The best order of 6 unequal ions in a linear harmonic trap

6 classical particles move on the x axis: 3 of kind A (charge q = 1, trap energy 0.5x²), 1 of kind B (charge q = 2, trap energy x²), 1 of kind C (charge q = 4, trap energy 2x²) and 1 of kind D (charge q = 9, trap energy 4.5x²). A pair at distance r adds qq′/r. Find the order in the ground state, and enclose its energy E₀.

Bounds, including the cost of other orders, are rounded outwards (lower ones down, upper ones up), and the closest rival's energy down and its slack up. Percentages come from the printed bounds.

Clusters first. Write each trap energy as kx²/2. The k total 18, so Lagrange's identity bounds the trap energy below by Σ_pairs kk′r²/36, and each pair can be minimized alone.
pair | number | energy | best r | minimum
AA | 3 | (1/36)r² + 1/r | 2.621 | 0.5724
AB | 3 | (1/18)r² + 2/r | 2.621 | 1.1447
AC | 3 | (1/9)r² + 4/r | 2.621 | 2.2894
AD | 3 | (1/4)r² + 9/r | 2.621 | 5.1512
BC | 1 | (2/9)r² + 8/r | 2.621 | 4.5789
BD | 1 | (1/2)r² + 18/r | 2.621 | 10.3024
CD | 1 | r² + 36/r | 2.621 | 20.6049
So E₀ ≥ 62.95. The sum of a triple's three such pair energies has the minimum (certified as below) AAA 1.916 (×1), ABA 3.120 (×3), ACA 5.458 (×3), ADA 11.218 (×3), ACB 8.575 (×3), ADB 17.254 (×3), ADC 29.254 (×3), BDC 37.798 (×1). Each pair lies in 4 triples, and dividing the total by 4 gives E₀ ≥ 66.08. The 15 clusters of 4, divided by 6, give 69.61. The 6 clusters of 5, divided by 4, give 72.32.

In a fixed order each pair energy is convex in x′ − x, so it lies above its tangent at trial positions, a constant force qq′/r². The particles then decouple. With G the net force on one from the others, minimizing kx²/2 − Gx gives E ≥ E_trial − Σ (kx − G)²/(2k) for that whole order. Take AACDBA at −3.4, −2.61, −1.49, 0.47, 2.25, 3.27. For each later particle, a row gives the distance, the pair energy and the force on that particle.
A₁ | 0.79, 1.26582, 1.602 | 1.91, 2.09424, 1.096 | 3.87, 2.32558, 0.601 | 5.65, 0.35398, 0.063 | 6.67, 0.14993, 0.022
A₂ | 1.12, 3.57143, 3.189 | 3.08, 2.92208, 0.949 | 4.86, 0.41152, 0.085 | 5.88, 0.17007, 0.029
C₃ | 1.96, 18.36735, 9.371 | 3.74, 2.13904, 0.572 | 4.76, 0.84034, 0.177
D₄ | 1.78, 10.11236, 5.681 | 2.8, 3.21429, 1.148
B₅ | 1.02, 1.96078, 1.922
particle | G | kx | slack
A₁ | −3.384 | −3.4 | 0.000128
A₂ | −2.65 | −2.61 | 0.000800
C₃ | −5.835 | −5.96 | 0.00195
D₄ | 4.092 | 4.23 | 0.00106
B₅ | 4.479 | 4.5 | 0.000110
A₆ | 3.298 | 3.27 | 0.000392
The rows' pair energies sum to 6.18955 + 7.0751 + 21.34673 + 13.32665 + 1.96078, and the trap adds 25.02925. The minimum for AACDBA is therefore in [74.9236, 74.9281].

trial for AACDBA | lower | upper | gap/E₀
equal spacing 1.3 from −3.55, matched to the equilibrium | 29 | 82 | 71%
equilibrium rounded to 0.1 | 74.56 | 74.99 | 0.57%
equilibrium rounded to 0.01 | 74.9236 | 74.9281 | 0.0060%
equilibrium rounded to 0.001 | 74.927358 | 74.927403 | 6.0×10⁻⁵%
Measured from the final upper bound, the cluster bounds leave 16%, 12%, 7.1% and 3.5%.

The closest rival, AABDCA, taken at −3.43, −2.66, −1.8, −0.12, 1.89, 3.21, has the unbalanced forces 0.005, 0.025, 0.012, −0.048, −0.023, 0.029, so it can't go below its energy less its slack, 75.0118 − 0.0010 = 75.0108. Certifying all 60 orders (up to reflection) at their equilibria, in interval arithmetic, took 0.1 s. The table has the lowest 14 and the highest two.
rank | order | spacings | E, at least
1 | AACDBA | 0.79, 1.12, 1.95, 1.78, 1.03 | 74.927396
2 | AABDCA | 0.77, 0.86, 1.68, 2.01, 1.33 | 75.0116
3 | ABADCA | 0.99, 0.84, 1.44, 2.01, 1.33 | 75.070
4 | AACDAB | 0.79, 1.12, 1.95, 1.52, 0.93 | 75.135
5 | AAADCB | 0.77, 0.69, 1.49, 1.96, 1.40 | 75.180
6 | ABDACA | 1.02, 1.78, 1.41, 1.04, 1.30 | 75.210
7 | AADCBA | 0.83, 1.62, 1.92, 1.27, 0.99 | 75.228
8 | ACDAAB | 1.33, 2.01, 1.42, 0.64, 0.86 | 75.388
9 | ACADAB | 1.30, 1.04, 1.41, 1.52, 0.93 | 75.419
10 | AADCAB | 0.83, 1.62, 1.92, 1.05, 0.88 | 75.501
11 | AADBCA | 0.83, 1.62, 1.60, 1.21, 1.29 | 75.562
12 | AADACB | 0.83, 1.62, 1.39, 1.01, 1.38 | 75.632
13 | AABDAC | 0.77, 0.86, 1.67, 1.44, 1.10 | 75.664
14 | ABADAC | 0.98, 0.83, 1.43, 1.44, 1.10 | 75.724
59 | CBAAAD | 1.17, 0.66, 0.51, 0.53, 1.28 | 80.19
60 | CAAABD | 0.95, 0.53, 0.51, 0.66, 1.52 | 80.19
The first equilibrium's energy is at most 74.927397. So 74.927396 ≤ E₀ ≤ 74.927397, and the ground state is AACDBA. Any inequivalent order costs at least 0.084 more, about 0.11% of E₀.